How much do the electrons of Os³⁹⁺ repel?

Os³⁹⁺ (rubidium-like osmium) has 37 electrons and a fixed nucleus, with H = Σᵢ(−½∇ᵢ² − 76/rᵢ) + W (continuum, nonrelativistic, atomic units), where W sums 1/rᵢⱼ over 666 pairs. Bound ⟨W⟩ and ⟨Σ1/rᵢ⟩ in an exact ground state, of energy E.

Bounds are rounded outwards (lower ones down, upper ones up). The gap and percentages come from the printed numbers.

The Hartree–Fock determinant [Kr] 4d ²D gives E ≤ −15358. So for any number t, a lower bound L on H + tW gives, in the ground state, t⟨W⟩ ≥ L − E ≥ L + 15358. Smearing the 37 electrons to Gaussians of width s lowers their repulsion, and their difference from a screening charge (charges q shaped like exp(−r²/a²)) has a positive Coulomb energy. Dropping that square gives Onsager's inequality W ≥ Σᵢu(rᵢ) − D, with u(r) = maxₛ[Σq erf(r/√(a² + s²))/r − 1/(√(2π)s)] and D = ΣΣqq′/√(π(a² + a′²)). That leaves independent electrons, whose lowest levels we add up. At t = 0, (q, a) = (1.7, 0.019), (5.5, 0.053), (17, 0.14), (12.8, 0.35) gives D ≤ 3367.46 (the unrounded sum of self-energies near 60.7, 228, 824, 187 and cross terms near 187, 231, 70.0, 705, 224, 651). At a few radii, with one term for each Gaussian and the smeared electron's self-energy last, adding the terms as rounded:

r | best s | u(r) | screened charge 76 − ru
0.01 | 0.013 | 78 + 112 + 136 + 41 − 31 = 336 | 72.6
0.02 | 0.016 | 63 + 107 + 135 + 41 − 25 = 321 | 69.6
0.05 | 0.025 | 33.2 + 85.0 + 129.5 + 40.9 − 16.0 = 272.6 | 62.4
0.1 | 0.039 | 17.0 + 53.3 + 113.8 + 39.9 − 10.2 = 213.8 | 54.6
0.2 | 0.068 | 8.5 + 27.5 + 79.1 + 36.6 − 5.9 = 145.8 | 46.8
0.5 | 0.18 | 3.40 + 11.00 + 33.93 + 23.75 − 2.22 = 69.86 | 41.1
1 | 0.43 | 1.70 + 5.49 + 16.97 + 12.66 − 0.93 = 35.89 | 40.1

Lower bounds on the filled levels of −½∇² − 76/r + u are 1s² −2566.40, 2s² −484.14, 2p⁶ −468.88, 3s² −161.66, 3p⁶ −154.49, 3d¹⁰ −140.99, 4s² −75.45, 4p⁶ −72.27, 4d −66.53, so E ≥ −12225.57 − 3367.46 ≥ −15594. That gap, 236 or 1.5% of the upper bound's size, gets divided by t, so t can't be small, while a large t distorts the atom.

The ground state's kinetic energy is |E| (virial theorem), so rescaling it gives the sharper 2|E| − t⟨W⟩ ≤ 2√(|E||L|). As |E| − √(|E||L|) grows with |E| here, 15358 may stand for |E|. The table shows both versions.

t | L | ⟨W⟩, plain | ⟨W⟩, rescaled
−1 | −18953 | ≤ 3595 | ≤ 3407
−0.95 | −18770 | ≤ 3592 | ≤ 3412
−0.7 | −17879 | ≤ 3602 | ≤ 3465
−0.5 | −17194 | ≤ 3672 | ≤ 3569
−0.2 | −16214 | ≤ 4280 | ≤ 4222
0.15 | −15145 | ≥ 1420 | ≥ 1424
0.3 | −14712 | ≥ 2153 | ≥ 2176
0.5 | −14159 | ≥ 2398 | ≥ 2446
0.7 | −13635 | ≥ 2461 | ≥ 2534
1 | −12906 | ≥ 2452 | ≥ 2558
1.5 | −11897 | ≥ 2307 | ≥ 2454

At t = −1, the repulsion is gone, and L = −76²(2/2 + 8/8 + 18/18 + 9/32). Hence ⟨W⟩ ≤ 2(15358 − √(15358 × 18953))/(−1) ≤ 3407.

At t = 1, with u and D multiplied by 2, (q, a) = (2, 0.021), (6.4, 0.063), (17.2, 0.19), (11.2, 0.61) gives 2D ≤ 5186.37 (the unrounded sum of self-energies near 152, 519, 1242, 164 and cross terms near 435, 406, 82.8, 1241, 264, 680) and, per electron, the lower bounds 1s² −2336.47, 2s² −318.43, 2p⁶ −293.05, 3s² −52.31, 3p⁶ −42.52, 3d¹⁰ −24.13, 4s² −7.96, 4p⁶ −5.36, 5s −1.88, so H + tW ≥ −7719.10 − 5186.37 ≥ −12906. Hence ⟨W⟩ ≥ 2(15358 − √(15358 × 12906))/1 ≥ 2558.

So 2558 ≤ ⟨W⟩ ≤ 3407, around the determinant's 3229. The width is 26% of that value and 3.6 times the energy gap, and rescaling removed 25% of the plain interval. The virial theorem also gives 76⟨Σ1/rᵢ⟩ = ⟨W⟩ + 2|E|, so ⟨Σ1/rᵢ⟩ is between (2558 + 30716)/76 ≥ 437 and (3407 + 31188)/76 ≤ 456. The determinant has 2 × 75.5 + 2 × 17.8 + 6 × 17.8 + 2 × 7.0 + 6 × 6.9 + 10 × 6.8 + 2 × 3.4 + 6 × 3.4 + 1 × 3.3 ≈ 447, subshell by subshell. The ratio of repulsion to nuclear attraction, ⟨W⟩/(⟨W⟩ + 2|E|), lies between 0.075 and 0.100.